Moment bounds for a square of two-orbital ions with six electrons

The cluster has eight orbitals and six electrons, with model parameters in eV:
- ions A, B, C and D: orbitals a and b at ε = 0, with a raised by 0.3; U = 3, J = 0.7
Each atom has Σ εᵢnᵢ + U Σ nᵢ↑nᵢ↓, plus Kanamori's (U − 5J/2)nᵢnⱼ − 2J Sᵢ·Sⱼ + J(c†ᵢ↑c†ᵢ↓cⱼ↓cⱼ↑ + h.c.) for each pair of its orbitals. The hopping −t Σσ (c†ᵢσ cⱼσ + h.c.) has t = 0.8 for A(a)–B(a), B(a)–C(a), C(a)–D(a) and A(a)–D(a); t = 0.2 for A(b)–B(b), B(b)–C(b), C(b)–D(b) and A(b)–D(b).

E(S) is this finite model's lowest energy with total spin S, measured from 2.4 eV, the rounded minimum without hopping. Do high-degree operators on single atoms or bilinears between atoms give the better lower bound?

Bounds are rounded outwards (lower ones down, upper ones up, after a tiny safety margin that can shift even round values). Gaps and percentages come from the printed numbers.

Writing n(s) for n electrons with spin s, the interacting atoms have these lowest energies at and near their fillings:
- A, B, C and D: 0(0) at 0; 1(1/2) at 0; 2(0) at 2.538; 2(1) at 1.2; 3(1/2) at 5.8

Without hopping, a lowest state has 1(1/2) on A, 1(1/2) on B, 2(1) on C and 2(1) on D, at 1.2 + 1.2. With it, numerical eigenvectors give E(0) ≤ −2.4895, E(1) ≤ −2.4391, E(2) ≤ −2.3346 and E(3) ≤ −1.5999. For certified lower bounds we minimize ⟨H⟩ over symmetric moments that make ⟨X†Y⟩ positive semidefinite for X and Y in one list for the whole cluster, in a state annihilated by Σnᵢ − 6, by the total Sᶻ − S and S⁺, and by operators that lead to an impossible sector. The list always has 1, c, c† and the bilinears within each atom.

One route adds the bilinears between atoms, which gives the D, Q and G conditions. The other makes each interacting atom's density matrix positive, and adds the spin-½ parts of its cubic operators c†cc and quintic ones c†c†ccc, with adjoints, in which just one orbital, a hopping one, appears an odd number of times. For example, with A's orbitals numbered in order, the commutator of c₁↑ with that atom's energy is 0.3c₁↑ + 3n₁↓c₁↑ + 0.9n₂↑c₁↑ + 1.6n₂↓c₁↑ − 0.7S⁻₂c₁↓ + 0.7c†₁↓c₂↓c₂↑. Spin dressing adds Sᶻc↑ + S⁻c↓, with an ion's spin and another atom's hopping electron.

constraints | moments for each S | seconds | E(0) ≥ | E(1) ≥ | E(2) ≥ | gap/|E(0)|
atomic density matrices | 44, 85, 85 | 0.3 | −4.001 | −4.001 | −3.301 | 61%
those + cubic | 100, 197, 197 | 0.5 | −2.873 | −2.790 | −2.550 | 15%
those + cubic + quintic | 220, 437, 437 | 1.8 | −2.798 | −2.740 | −2.499 | 12%
DQG | 114, 260, 260 | 1.3 | −2.855 | −2.727 | −2.3487 | 15%
DQG + atomic density matrices | 117, 265, 265 | 1.2 | −2.849 | −2.722 | −2.3487 | 14%
both routes | 277, 585, 585 | 3.5 | −2.681 | −2.609 | −2.3366 | 7.7%
both + spin dressing | 365, 773, 773 | 7.9 | −2.5588 | −2.5119 | −2.3363 | 2.8%

For the singlet, which hopping takes down to −2.49 eV, the two routes do about equally well. The trial states put the triplet 50.4 meV above the singlet, but the best bracket on E(1) is 72.8 meV wide, so the table doesn't prove that order. These are some uncertified optimal moments for S = 0, each rounded on its own, where a hop is Σσ (c†c + h.c.).

mean of | first row | with cubic | DQG | last row | trial state, symmetrized
electrons in A(a) | 0.500 | 0.661 | 0.565 | 0.531 | 0.501
electrons in A(b) | 1.000 | 0.839 | 0.935 | 0.969 | 0.999
spin squared on A | 1.375 | 1.273 | 1.302 | 1.242 | 1.232
hop A(a)–B(a) | 1.000 | 0.918 | 0.863 | 0.871 | 0.877
hop A(b)–B(b) | 1.000 | 0.748 | 0.450 | 0.421 | 0.367
spin product of A and B | −0.665 | −0.491 | −0.527 | −0.506 | −0.643

Scaling every hopping changes the comparison as follows.

S | factor | E(S) ≤ | with cubic | gap | DQG | gap
0 | 0.25 | −0.5295 | −0.5575 | 5.3% | −0.719 | 36%
0 | 0.5 | −1.1293 | −1.2118 | 7.3% | −1.375 | 22%
0 | 2 | −5.8580 | −6.590 | 12% | −6.192 | 5.7%
0 | 4 | −13.2999 | −14.400 | 8.3% | −13.531 | 1.7%
1 | 0.25 | −0.5079 | −0.5539 | 9.1% | −0.683 | 34%
1 | 0.5 | −1.0919 | −1.202 | 10% | −1.314 | 20%
1 | 2 | −5.7154 | −6.385 | 12% | −5.961 | 4.3%
1 | 4 | −13.0766 | −13.913 | 6.4% | −13.217 | 1.1%
2 | 0.25 | −0.4973 | −0.5395 | 8.5% | −0.5844 | 18%
2 | 0.5 | −1.0542 | −1.1520 | 9.3% | −1.0975 | 4.1%
2 | 2 | −5.2661 | −5.657 | 7.4% | −5.2789 | 0.24%
2 | 4 | −12.1049 | −12.393 | 2.4% | −12.1227 | 0.15%